An exciton moving across a magnetic field

An electron and a hole with mass ratio m_h/m_e = 3 have pseudomomentum K = 2 across a field B = 1, which puts their guiding centres K/B = 2 apart. In units with reduced mass and Coulomb coupling 1, their relative motion has H = ½(p + A)² + 0.09375(x − 2)² + 0.09375y² − 1/r, with A = (−0.25y, 0.25x, 0). Enclose E, the second level with even parity under z → −z, in the 3D continuum.

Bounds, including intermediate ones, are rounded outwards (lower ones down, upper ones up). Gaps and percentages come from the printed numbers.

Expanded, H = H₀ − 1/r with H₀ = ½p² + 0.125ρ² − 0.375x + 0.25L_z + 0.375, where ρ² = x² + y². Its normal modes have Ω⁴ − 0.625Ω² + 9/256 = 0, or Ω = 0.25 and 0.75, and motion along z is free. So its spectrum in the sector starts at E₀ = 0.5.

Giving 0.19p² to the attraction puts its level n = 2 at −0.125/0.38. Then H₀ − 0.19p² has Ω⁴ − 0.435Ω² + 0.008556 = 0, or Ω = 0.1437 and 0.6437; and a classical minimum of −57/592, so it's at least 0.2974. Together, E ≥ −0.0316.

To prove E ≥ ε, show that H − ε has at most one negative eigenvalue. For a share t of the kinetic energy, write H − ε = [t(p² + λ²)/2 − 1/r] + W. The bracket is diagonal in the Sturmians, which are Coulomb functions with the common exponent λ and ⟨1/r⟩ = 1. Its entries are tλn − 1, with n = radial nodes + ℓ + 1, so only the first few are negative. If W ≥ 0, then W ≥ WP(PWP)⁻¹PW for any projector P (Aronszajn), and with P on a few Sturmians that leaves a finite matrix.

Now P takes all Sturmians with n ≤ N. The upper bound is Rayleigh–Ritz's in the same shells, with its own λ, and both are checked in interval arithmetic.
N | functions | λ | t | lower | upper | gap/binding | seconds, given λ
2 | 4 | 1.5 | 0.25 | 0.10 | 0.70 | 2.8 | 0.02
3 | 10 | 1.5 | 0.191 | 0.194 | 0.47 | 1.3 | 0.02
5 | 35 | 1.5 | 0.156 | 0.257 | 0.336 | 0.37 | 0.04
7 | 84 | 1.5 | 0.145 | 0.274 | 0.302 | 0.13 | 0.1
10 | 220 | 2 | 0.09 | 0.2839 | 0.2899 | 0.028 | 0.2
14 | 560 | 2 | 0.088 | 0.28688 | 0.28774 | 0.0041 | 1
The binding energy obeys 0.21226 ≤ E₀ − E ≤ 0.21312, and relative gaps use its lower end. The earlier lower bound falls short of the best upper one by 150% (shared kinetic energy).

Keeping only the lowest angular momenta, at N = 10 and the same λ, with t searched afresh:
max ℓ | its weight in ψ at N = 14 (uncertified) | lower | upper
0 | 0.2044 | none found | 1.147
1 | 0.2662 | 0.08 | 0.59
2 | 0.2557 | 0.18 | 0.42
3 | 0.1479 | 0.235 | 0.350
4 | 0.0674 | 0.262 | 0.319

The best Ritz function's moments (uncertified) are ⟨1/r⟩ ≈ 0.507, ⟨x²⟩ ≈ 4.95, ⟨y²⟩ ≈ 1.19, ⟨z²⟩ ≈ 5.47, ⟨x⟩ ≈ 1.80 and ⟨L_z⟩ ≈ −1.42.

Other levels, bounded the same way:
sector | level | lower | upper | level − E ≥ | ≤
odd in z | 1 | 0.3040 | 0.3088 | 0.0162 | 0.0220
even in z | 1 | −0.06316 | −0.06315 | −0.35090 | −0.35003

Varying K/B, which leaves E₀ the same:
K/B | binding at least | at most
0.2 | 0.20795 | 0.20811
1.2 | 0.22383 | 0.22470
2 | 0.21226 | 0.21312
2.6 | 0.1741 | 0.1810
So the binding energy isn't monotonic in it.